Order of two Bloch levels at K in a hexagonal lattice with space group P6mm

A particle in the infinite continuum has H = −∇² + V, with

V = −0.5 C₁ − 0.4 C₂
C₁ = [cos x + cos y + cos(x − y)] cos z
C₂ = [cos(2x − y) + cos(x − 2y) + cos(x + y)] sin z

The coordinates are the phases bᵢ·r of the cell's reciprocal basis, so ∇² = ∂x² + ∂x∂y + ∂y² + 1.5∂z², with energies in units of ħ²b₁²/2m. Reciprocal vectors G = (h, j, l) have integer entries, and |G|² = h² + hj + j² + 1.5l².

At Bloch vectors ±k, with k = (1/3, 1/3, 0), sector A is odd under (x, y, z) → (−x, −x + y, z) and (x, x − y, z). Sector B is even under (−x, −x + y, z) and (−y, −x, z). Bound their lowest levels, E_A and E_B, and Δ = E_B − E_A.

Bounds are rounded outwards (lower ones down, upper ones up), and each term in a sum's upper bound is rounded up. Percentages, and bounds on Δ for this V, come from the printed numbers.

Term by term V ≥ −(0.5×3 + 0.4×3) = −2.7, and subdividing the cell proves V ≥ v = −1.93.

Sector A has symmetrized waves of kinetic energy 1/3, 4/3, 11/6, …, of which eleven are needed.

function | kinetic energy t | mean square
f₁ = cos(2x/3 − y/3) − cos(x/3 + y/3) | 1/3 | 1
f₂ = cos(2x/3 − y/3) cos z − cos(x/3 + y/3) cos z | 11/6 | 1/2
f₃ = cos(4x/3 − 2y/3) cos z − cos(2x/3 + 2y/3) cos z | 17/6 | 1/2
f₄ = cos(4x/3 − 2y/3) sin z − cos(2x/3 + 2y/3) sin z | 17/6 | 1/2
f₅ = cos(5x/3 − y/3) cos z − cos(4x/3 + y/3) cos z | 23/6 | 1/2
f₆ = cos(5x/3 − 4y/3) cos z − cos(x/3 + 4y/3) cos z | 23/6 | 1/2
f₇ = cos(5x/3 − 4y/3) sin z − cos(x/3 + 4y/3) sin z | 23/6 | 1/2
f₈ = cos(4x/3 − 5y/3) sin z − cos(x/3 − 5y/3) sin z | 23/6 | 1/2
f₉ = cos(7x/3 − 2y/3) sin z − cos(5x/3 + 2y/3) sin z | 35/6 | 1/2
f₁₀ = cos(5x/3 − 7y/3) sin z − cos(2x/3 − 7y/3) sin z | 35/6 | 1/2
f₁₁ = cos(8x/3 − 4y/3) sin z − cos(4x/3 + 4y/3) sin z | 41/6 | 1/2

C₁f₁ = −(1/2) f₂ − (1/2) f₃ + (1/2) f₅ + (1/2) f₆
C₂f₁ = (1/2) f₄ − (1/2) f₇ − (1/2) f₈ − (1/2) f₉ + (1/2) f₁₀ + (1/2) f₁₁
Vf₁ = 0.25 f₂ + 0.25 f₃ − 0.2 f₄ − 0.25 f₅ − 0.25 f₆ + 0.2 f₇ + 0.2 f₈ + 0.2 f₉ − 0.2 f₁₀ − 0.2 f₁₁

So f₁ has energy θ = 1/3, and squared couplings (after normalization) w₂ = 0.25²/2 = 0.03125, w₃ = 0.25²/2 = 0.03125, w₄ = 0.2²/2 = 0.02, w₅ = 0.25²/2 = 0.03125, w₆ = 0.25²/2 = 0.03125, w₇ = 0.2²/2 = 0.02, w₈ = 0.2²/2 = 0.02, w₉ = 0.2²/2 = 0.02, w₁₀ = 0.2²/2 = 0.02 and w₁₁ = 0.2²/2 = 0.02. Orthogonal to f₁, H ≥ t + v ≥ 4/3 − 1.93 = −179/300. By the Schur complement, any E below −179/300 with Σ w/(t + v − E) ≤ θ − E is a lower bound. At E = −0.6 the sum is 0.03125/(151/300) + 0.05125/(451/300) + 0.1025/(751/300) + 0.04/(1351/300) + 0.02/(1651/300) ≤ 0.063 + 0.035 + 0.041 + 0.009 + 0.004 = 0.152, and θ − E = 14/15, so E_A ≥ −0.6. Temple's inequality gives nothing from f₁, since −179/300, the bound on the sector's second level, doesn't exceed θ. V averages 0 in f₂, so f₁ + u f₂ has energy (1/3 + 0.25 u + (11/12) u²)/(1 + 0.5 u²), and u = −0.16 gives E_A ≤ 0.32.

Sector B starts at t = 1/3, 4/3, 11/6, …, of which eight are needed.

function | t | mean square
g₁ = cos(2x/3 − y/3) + cos(x/3 − 2y/3) + cos(x/3 + y/3) | 1/3 | 3/2
g₂ = [cos(2x/3 − y/3) + cos(x/3 − 2y/3) + cos(x/3 + y/3)] cos z | 11/6 | 3/4
g₃ = [cos(4x/3 − 2y/3) + cos(2x/3 − 4y/3) + cos(2x/3 + 2y/3)] cos z | 17/6 | 3/4
g₄ = [cos(4x/3 − 2y/3) + cos(2x/3 − 4y/3) + cos(2x/3 + 2y/3)] sin z | 17/6 | 3/4
g₅ = [cos(5x/3 − 4y/3) + cos(5x/3 − y/3) + cos(4x/3 − 5y/3) + cos(4x/3 + y/3) + cos(x/3 − 5y/3) + cos(x/3 + 4y/3)] cos z | 23/6 | 3/2
g₆ = [cos(5x/3 − 4y/3) + cos(5x/3 − y/3) + cos(4x/3 − 5y/3) + cos(4x/3 + y/3) + cos(x/3 − 5y/3) + cos(x/3 + 4y/3)] sin z | 23/6 | 3/2
g₇ = [cos(7x/3 − 5y/3) + cos(7x/3 − 2y/3) + cos(5x/3 − 7y/3) + cos(5x/3 + 2y/3) + cos(2x/3 − 7y/3) + cos(2x/3 + 5y/3)] sin z | 35/6 | 3/2
g₈ = [cos(8x/3 − 4y/3) + cos(4x/3 − 8y/3) + cos(4x/3 + 4y/3)] sin z | 41/6 | 3/4

C₁g₁ = g₂ + g₃ + (1/2) g₅
C₂g₁ = (1/2) g₄ + (1/2) g₆ + (1/2) g₇ + (1/2) g₈
Vg₁ = −0.5 g₂ − 0.5 g₃ − 0.2 g₄ − 0.25 g₅ − 0.2 g₆ − 0.2 g₇ − 0.2 g₈

Here θ = 1/3, and w₂ = 0.5²/2 = 0.125, w₃ = 0.5²/2 = 0.125, w₄ = 0.2²/2 = 0.02, w₅ = 0.25² = 0.0625, w₆ = 0.2² = 0.04, w₇ = 0.2² = 0.04 and w₈ = 0.2²/2 = 0.02. E must stay below 4/3 − 1.93 = −179/300. At E = −0.6 the sum is 0.125/(151/300) + 0.145/(451/300) + 0.1025/(751/300) + 0.04/(1351/300) + 0.02/(1651/300) ≤ 0.249 + 0.097 + 0.041 + 0.009 + 0.004 = 0.400, and θ − E = 14/15, so E_B ≥ −0.6. Temple fails, as −179/300 ≤ θ. V averages 0 in g₂, so g₁ + u g₂ has energy (1/3 − 0.5 u + (11/12) u²)/(1 + 0.5 u²), and u = 0.32 gives E_B ≤ 0.26.

So far −0.92 ≤ Δ ≤ 0.86, which leaves the order open. Now let P project on a sector's n functions of least kinetic energy, listed above or not. Ritz's upper bound ignores the rest. Schur's lower bound keeps the couplings to them, but lowers V to −1.93 among them. Aronszajn's lowers W = V + 1.93 ≥ 0 to WP(PWP)⁻¹PW, and also bounds the second level, which Temple's inequality needs.

sector | n | Ritz (upper) | Schur | Aronszajn | Temple | (upper − best lower)/splitting | time
A | 1 | 0.34 | −0.60 | −0.60 | no bound | 866% | 4 ms
A | 4 | 0.32 | 0.16 | 0.17 | −2.41 | 138% | 4 ms
A | 9 | 0.292 | 0.216 | 0.219 | 0.089 | 67% | 5 ms
A | 25 | 0.2564 | 0.2510 | 0.2511 | 0.2278 | 4.9% | 7 ms
A | 61 | 0.25272 | 0.25253 | 0.25253 | 0.25064 | 0.18% | 15 ms
A | 144 | 0.2525623 | 0.2525581 | 0.2525581 | 0.2524875 | 0.0039% | 57 ms
A | 224 | 0.25255864 | 0.25255856 | 0.25255856 | 0.25255672 | 7.4×10⁻⁵% | 0.1 s
B | 1 | 0.34 | −0.60 | −0.60 | no bound | 866% | 4 ms
B | 4 | 0.25 | 0.00 | 0.03 | −2.03 | 203% | 4 ms
B | 9 | 0.160 | 0.137 | 0.138 | 0.054 | 20% | 4 ms
B | 20 | 0.1463 | 0.1434 | 0.1435 | 0.1244 | 2.6% | 5 ms
B | 44 | 0.144071 | 0.143978 | 0.143979 | 0.142761 | 0.085% | 8 ms
B | 97 | 0.14398969 | 0.14398946 | 0.14398946 | 0.14398366 | 0.00021% | 21 ms

Hence −0.10856918 ≤ Δ ≤ −0.10856887, and B is lower. Among all the levels at this k (uncertified), E_A is shared by bands 2 and 3 and E_B is band 1.

First-order perturbation theory gives Δ = 0, missing the splitting. Second order gives 1/3 − 0.03125/1.5 − 0.05125/2.5 − 0.1025/3.5 − 0.04/5.5 − 0.02/6.5 ≈ 0.25236 for A, which is provably too low, by about 0.18% of |Δ|. For B it gives 1/3 − 0.125/1.5 − 0.145/2.5 − 0.1025/3.5 − 0.04/5.5 − 0.02/6.5 ≈ 0.15236, which is provably too high, by about 7.7% of |Δ|.

With λV in place of V, the two unrounded second-order sums predict Δ ≈ −0.1 λ².

λ | predicted | certified Δ
−1 | −0.100 | [−0.109, −0.108]
0.25 | −0.00625 | [−0.00629, −0.00628]
0.5 | −0.0250 | [−0.0257, −0.0256]
1 | −0.100 | [−0.109, −0.108]
2 | −0.400 | [−0.465, −0.464]
4 | −1.60 | [−1.50, −1.49]